The critical coupling of a confined well in three dimensions

A particle in three dimensions is kept in r < 1, with ∂ψ/∂n = −2ψ at r = 1. It has H = p² − λv, with ħ = 1 and v = 1/r − r. Enclose the coupling λ₁ above which it has a negative level.

Bounds are rounded outwards (lower ones down, upper ones up), and β is rounded up. Gaps and percentages come from the rounded numbers as printed.

The lowest state f is radial. Here ∇²f = f″ + 2f′/r, with weight r². The wall sets f′(1) = −2f(1). Let G invert f ↦ −∇²f; here Grⁿ = ((n + 4)/2 − rⁿ⁺²)/((n + 2)(n + 3)). Then 1/λ₁ is the top eigenvalue of the positive Birman–Schwinger operator K = Gv. The trace of K is (Gv)(0) = 3/4 − 5/24 = 13/24, so λ₁ ≥ 24/13 > 1.84.

For f > 0 and g = Kf, −∇²g = vf, so Barta's inequality and the Rayleigh quotient of g give inf f/g ≤ λ₁ ≤ ∫vfg/∫vg². Integrals use ∫rⁿ = 1/(n + 3) with the weight.

With f = 1, vf = 1/r − r and g = (1/24)h, where h = 13 − 12r + 2r³.
  (13 − 12r + 2r³)(f/g − 11/6) = 1/6 + 22r − 11r³/3 = r(1 − r)(11/3 + 11r/3) + 55r/3 + 1/6 ≥ 0
  ∫vfh = 13/2 − 4 − 13/4 + 14/5 − 2/7 = 247/140
  ∫vh² = 169/2 − 104 − 25/4 + 364/5 − 32 − 52/7 + 13/2 − 2/5 = 1921/140
So λ₁ ≥ 11/6 > 1.83 and λ₁ ≤ 24·(247/140)/(1921/140) = 5928/1921 < 3.09.

By the trace, K's other eigenvalues are at most 13/24 − 1921/5928 ≤ 0.22 = β. This f has ∫vf² = 1/2 − 1/4 = 1/4, and Temple's inequality for K gives λ₁ ≥ (∫vfg − β∫vf²)/(∫vg² − β∫vfg) = (247/3360 − 0.22·(1/4))/(1921/80640 − 0.22·(247/3360)) = 37320/15421 > 2.42.

So 2.42 ≤ λ₁ ≤ 3.09, a gap of 22% of λ₁ itself. Numerically (uncertified) λ₁ ≈ 3.012. On the same scale the lower bounds 1.84, 1.83 and 2.42 miss it by 39%, 39% and 20%, and the upper by 2.6%.